Lattice gas on the ABC-stacked kagome lattice, with V₁, V₂, V₃, V₃′ and V₄

The infinite ABC-stacked kagome lattice has sites (3,0,0), (1,1,0), (0,1,1), repeated with periods (2,0,1), (0,2,−1) and (−2,2,1), with metric R² = x² + xy + y² + 4z². Each site has an occupation n = 0 or 1, and H = Σ V nᵢnⱼ, counting each pair once, with couplings labelled by symmetry class.

class | R² | example | pairs per site
1 | 3 | (3,0,0) to (1,1,0) | 2
2 | 5 | (1,1,0) to (0,1,1) | 2
3 | 8 | (−2,1,0) to (0,1,1) | 2
3′ | 8 | (0,3,0) to (0,1,1) | 1
4 | 9 | (3,0,0) to (0,3,0) | 2

Bound the least energy per site E₀ at each density θ from 0 to 1/2, for (V₁, V₂, V₃, V₃′, V₄) = (10, 6, 2, 1, −2), (8, 3, 1, 1, 1) and (5, −1, −1, 1, 1).

With spatial averages θ = ⟨n⟩ and P = ⟨nᵢnⱼ⟩, the energy per site is E = 2V₁P₁ + 2V₂P₂ + 2V₃P₃ + V₃′P₃′ + 2V₄P₄. An inequality that holds in every state of a small cluster can be averaged over all the cluster's symmetry images. That makes it a linear constraint on these moments in any configuration, periodic or not. Below, a, b, c, … are the values on a cluster's sites, in order, and brackets give the classes of their pairs. Coexisting domains of two structures attain the chord between their points (θ, E). Kanamori's method proves a chord to be E₀ by writing E minus the chord as a sum of nonnegative terms.

For (10, 6, 2, 1, −2), E = 20P₁ + 12P₂ + 4P₃ + P₃′ − 4P₄. A search of periodic cells suggests these structures, with moments (θ, P₁, P₂, P₃, P₃′, P₄):
I: the empty lattice; (0, 0, 0, 0, 0, 0); E = 0
II: particles only where 2x − z ≡ 0 mod 6 (18-site cell, space group C2/m); (1/6, 0, 0, 0, 0, 1/6); E = −2/3
III: particles only at (1,1,0), (1,4,0), (1,4,3), (0,1,4), with periods (2,0,−2), (4,0,2), (0,6,0) (18-site cell, space group C2/m); (2/9, 0, 0, 0, 1/9, 1/6); E = −5/9
IV: particles only where x + 2z ≡ 1 mod 4 (6-site cell, space group C2/c); (1/3, 0, 0, 1/6, 1/3, 1/6); E = 1/3
V: particles only at (1,1,0), (1,4,0), (−1,0,1), (−1,3,1), (1,0,2), (0,3,3), (1,4,3), (0,1,4), with periods (2,0,−2), (4,0,2), (0,6,0) (18-site cell, space group C2/c); (4/9, 1/9, 1/9, 1/6, 1/3, 1/3); E = 29/9
VI: particles only at (1,−2,0), (1,1,0), (1,−1,1), (1,0,2), (0,3,3), (0,1,4), with periods (−2,4,0), (2,0,−2), (4,0,2) (12-site cell, space group P2/c); (1/2, 1/6, 1/6, 1/6, 1/3, 1/3); E = 5

On the tetrahedron a (0,3,0), b (0,1,1), c (3,1,1), d (3,0,0) [cd in class 2; ab in 3′; bc, da in 4], one of a = b, b = c, c ≠ d, d = a must fail. Their failure rates obey (2θ − 2P₃′) + 2(2θ − 2P₄) + (1 − 2θ + 2P₂) ≥ 1, or L₁ = 2θ + P₂ − P₃′ − 2P₄ ≥ 0.
Chord I–II is exact, as E + 4θ = 2L₁ + 20P₁ + 10P₂ + 4P₃ + 3P₃′ ≥ 0.
On the octahedron a (1,1,0), b (−1,2,0), c (0,3,0), d (0,1,1), e (1,2,1), f (−1,3,1) [ab, ac, bc, de, df, ef in 1; ad, ae, bd, bf, ce, cf in 2; af, be, cd in 3′], the integer N = a+b+c+d+e+f has ⟨N⟩ = 6θ and ⟨N²⟩ = 6θ + 12P₁ + 12P₂ + 6P₃′, so (N−1)(N−2) ≥ 0 gives L₂ = 1 − 6θ + 6P₁ + 6P₂ + 3P₃′ ≥ 0.
Chord II–III is exact, as E − (2θ − 1) = 2L₁ + L₂ + 14P₁ + 4P₂ + 4P₃ ≥ 0.
On a (2,−1,0), b (3,0,0), c (1,1,0), d (1,−1,1), e (0,1,1), f (3,1,1), g (1,2,1), add these lines, whose means follow the arrows:
  −(a + b + c) → −3θ
  ab + ac + bc + fg → 4P₁
  ad + bf + ce + cg → 4P₂
  ae + bg → 2P₃
  −(dg + ef) → −2P₄
Over 2⁷ states the least sum is −1, so L₃ = 1 − 3θ + 4P₁ + 4P₂ + 2P₃ − 2P₄ ≥ 0.
Chord III–IV is exact, as E − (8θ − 7/3) = (1/3)L₂ + 2L₃ + 10P₁ + 2P₂ ≥ 0.
On (2,−1,0), (3,0,0), (1,1,0) [all pairs in class 1], (a+b+c−1)(a+b+c−2) ≥ 0 gives L₄ = 1 − 3θ + 3P₁ ≥ 0.
On the rectangle a (2,−1,0), b (1,1,0), c (1,−1,1), d (0,1,1) [ab, cd in 1; ac, bd in 2; ad, bc in 3], N = a+b+c+d has ⟨N⟩ = 4θ and ⟨N²⟩ = 4θ + 4P₁ + 4P₂ + 4P₃, so (N−1)(N−2) ≥ 0 gives L₅ = 1 − 4θ + 2P₁ + 2P₂ + 2P₃ ≥ 0.
On the sites of L₂, N = a+b+c+d+e+f has ⟨N⟩ = 6θ and ⟨N²⟩ = 6θ + 12P₁ + 12P₂ + 6P₃′, so (N−2)(N−3) ≥ 0 gives L₆ = 1 − 4θ + 2P₁ + 2P₂ + P₃′ ≥ 0.
Chord IV–V is exact, as E − (26θ − 25/3) = 2L₁ + (10/3)L₄ + 2L₅ + 3L₆ ≥ 0.
On (1,1,0), (0,1,1), (1,2,1) [bc in 1; ab, ac in 2], (a+b+c−1)(a+b+c−2) ≥ 0 gives L₇ = 1 − 3θ + P₁ + 2P₂ ≥ 0.
On a (−1,−1,0), b (2,−1,0), c (−2,1,0), d (1,1,0), e (1,−1,1), f (−1,0,1), g (0,1,1), add:
  −(b + d) − 2(e + f + g) → −8θ
  bd + ef + eg + fg → 4P₁
  af + be + cf + dg → 4P₂
  bg + de → 2P₃
  −(ab + cd) → −2P₄
Over 2⁷ states the least sum is −3, so L₈ = 3 − 8θ + 4P₁ + 4P₂ + 2P₃ − 2P₄ ≥ 0.
Chord V–VI is exact, as E − (32θ − 11) = 3L₄ + L₆ + L₇ + 2L₈ ≥ 0.

So at chemical potential μ the ground state has θ = 1/6 for −4 < μ < 2, θ = 2/9 for 2 < μ < 8, θ = 1/3 for 8 < μ < 26 and θ = 4/9 for 26 < μ < 32. A linear program at fixed θ also bounds E₀, starting from the range that the one-site moment leaves each term alone (Fréchet's inequalities). The table gives its bound at the θ of II, III, IV, V and VI as larger clusters are admitted, and the worst gap there, relative to the 10/3 by which IV beats a random arrangement with the same θ, which has E = 11/3.

θ | 1/6 | 2/9 | 1/3 | 4/9 | 1/2 | gap
each term alone (Fréchet) | −2/3 | −8/9 | −4/3 | −16/9 | −2 | 210%
plus L on ≤ 3 sites | −2/3 | −8/9 | −4/3 | 16/9 | 10/3 | 50%
plus L on ≤ 4 sites | −2/3 | −8/9 | −2/3 | 22/9 | 4 | 30%
plus L on ≤ 6 sites | −2/3 | −5/9 | 1/3 | 29/9 | 14/3 | 10%
plus L on ≤ 7 sites | −2/3 | −5/9 | 1/3 | 29/9 | 5 | 0

For (8, 3, 1, 1, 1), E = 16P₁ + 6P₂ + 2P₃ + P₃′ + 2P₄. The candidates are:
I: θ = 0, E = 0
VII: particles only at (1,1,0), with periods (2,2,0), (−2,4,0), (0,2,2) (6-site cell, space group C2/m); (1/6, 0, 0, 0, 0, 0); E = 0
VIII: particles only at (1,1,0), (−1,0,1), (2,3,1), (2,1,2), with periods (4,−2,0), (0,4,−2), (2,4,2) (18-site cell, space group C2/c); (2/9, 0, 0, 0, 1/9, 0); E = 1/9
IX: particles only where y ≡ 0 mod 2 (3-site cell, space group C2/m); (1/3, 0, 0, 1/3, 1/3, 0); E = 1
X: particles only at (1,0,−1), (1,1,0), (0,3,0), (−1,0,1), (0,1,1), (2,3,1), (2,1,2), (1,3,2), with periods (4,−2,0), (0,4,−2), (2,4,2) (18-site cell, space group C2/c); (4/9, 1/9, 1/6, 1/9, 2/9, 1/9); E = 31/9
XI: particles only where 2x − 3y + 4z ≡ 0, 1, 3, 6, 8, 11, 13, 14 mod 16 (24-site cell, space group P2₁/c); (1/2, 1/6, 1/6, 1/4, 1/3, 1/6); E = 29/6

Chord I–VII is exact, as E = 16P₁ + 6P₂ + 2P₃ + P₃′ + 2P₄ ≥ 0.
Chord VII–VIII is exact, as E − (2θ − 1/3) = (1/3)L₂ + 14P₁ + 4P₂ + 2P₃ + 2P₄ ≥ 0.
On a (3,0,0), b (1,1,0), c (0,3,0), d (0,1,1), e (3,1,1), f (1,2,1), add:
  −(a + b + e + f) → −4θ
  ab + bc + df + ef → 4P₁
  ae + bf → 2P₂
  af + be → 2P₃
  −cd → −P₃′
  ac + de → 2P₄
Over 2⁶ states the least sum is −1, so L₉ = 1 − 4θ + 4P₁ + 2P₂ + 2P₃ − P₃′ + 2P₄ ≥ 0.
Chord VIII–IX is exact, as E − (8θ − 5/3) = (2/3)L₂ + L₉ + 8P₁ ≥ 0.
On the tetrahedron a (3,0,0), b (1,1,0), c (0,3,0), d (1,2,1) [ab, bc in 1; bd, cd in 2; ad in 3; ac in 4], N = a+b+c+d has ⟨N⟩ = 4θ and ⟨N²⟩ = 4θ + 4P₁ + 4P₂ + 2P₃ + 2P₄, so (N−1)(N−2) ≥ 0 gives L₁₀ = 1 − 4θ + 2P₁ + 2P₂ + P₃ + P₄ ≥ 0.
Chord IX–X is exact, as E − (22θ − 19/3) = (10/3)L₄ + L₆ + 2L₁₀ ≥ 0.
On a (2,−1,0), b (3,0,0), c (1,1,0), d (−1,2,0), e (0,3,0), f (1,−1,1), g (0,1,1), k (3,1,1), l (1,2,1), add:
  −(d + e) − 2(a + b + f + g + k + l) − 4c → −18θ
  ac + bc + cd + ce + de + fg + gl + kl → 8P₁
  af + bk + cg + cl → 4P₂
  ag + bl + cf + ck → 4P₃
  −(dl + eg) → −2P₃′
  ad + be + fl + gk → 4P₄
Over 2⁹ states the least sum is −6, so L₁₁ = 3 − 9θ + 4P₁ + 2P₂ + 2P₃ − P₃′ + 2P₄ ≥ 0.
Chord X–XI is exact, as E − (25θ − 23/3) = (8/3)L₄ + 2L₆ + L₁₁ ≥ 0.
So θ = 1/6 for 0 < μ < 2, θ = 2/9 for 2 < μ < 8, θ = 1/3 for 8 < μ < 22 and θ = 4/9 for 22 < μ < 25.

For (5, −1, −1, 1, 1), E = 10P₁ − 2P₂ − 2P₃ + P₃′ + 2P₄. The candidates are:
I: θ = 0, E = 0
XII: particles only where x + 2z ≡ 0 mod 4 (6-site cell, space group C2/m); (1/6, 0, 0, 1/6, 0, 0); E = −1/3
IX: θ = 1/3, E = −1/3
XIII: particles only where 7x + y ≡ 0, 1, 2, 7, 8, 10, 11 mod 16 (24-site cell, space group P2₁/c); (5/12, 1/12, 1/4, 1/8, 0, 1/12); E = 1/4
XIV: particles only at (3,0,0), (0,1,1), (1,0,2), with periods (2,0,1), (−2,2,1), (0,4,−2) (6-site cell, space group P-1); (1/2, 1/6, 1/6, 1/2, 1/3, 1/6); E = 1

On the sites of L₁₀, N = a+b+c−d has ⟨N⟩ = 2θ and ⟨N²⟩ = 4θ + 4P₁ − 4P₂ − 2P₃ + 2P₄, so N(N−1) ≥ 0 gives L₁₂ = θ + 2P₁ − 2P₂ − P₃ + P₄ ≥ 0.
Chord I–XII is exact, as E + 2θ = 2L₁₂ + 6P₁ + 2P₂ + P₃′ ≥ 0.
Chord XII–IX is exact, as E + 1/3 = (1/3)L₂ + 2L₁₂ + 4P₁ ≥ 0.
On the sites of L₉, add:
  −2(c + d) → −4θ
  3(ab + ef) + 2(bc + df) → 10P₁
  −2(ae + bf) → −4P₂
  −2(af + be) → −4P₃
  2cd → 2P₃′
  2(ac + de) → 4P₄
Over 2⁶ states the least sum is −2, so L₁₃ = 1 − 2θ + 5P₁ − 2P₂ − 2P₃ + P₃′ + 2P₄ ≥ 0.
Chord IX–XIII is exact, as E − (7θ − 8/3) = (5/3)L₄ + L₁₃ ≥ 0.
On the sites of L₁₁, add:
  −(g + l) − 2(d + e) → −6θ
  ac + bc + cd + ce + de + fg + gl + kl → 8P₁
  −(af + bk + cg + cl) → −4P₂
  −(ag + bl + cf + ck) → −4P₃
  dl + eg → 2P₃′
  ad + be + fl + gk → 4P₄
Over 2⁹ states the least sum is −3, so L₁₄ = 3 − 6θ + 8P₁ − 4P₂ − 4P₃ + 2P₃′ + 4P₄ ≥ 0.
Chord XIII–XIV is exact, as E − (9θ − 7/2) = 2L₄ + (1/2)L₁₄ ≥ 0.
So θ = 1/6 for −2 < μ < 0, θ = 1/3 for 0 < μ < 7 and θ = 5/12 for 7 < μ < 9.

The searches whose results were kept took 0.7 s, with candidate clusters and inequalities already listed.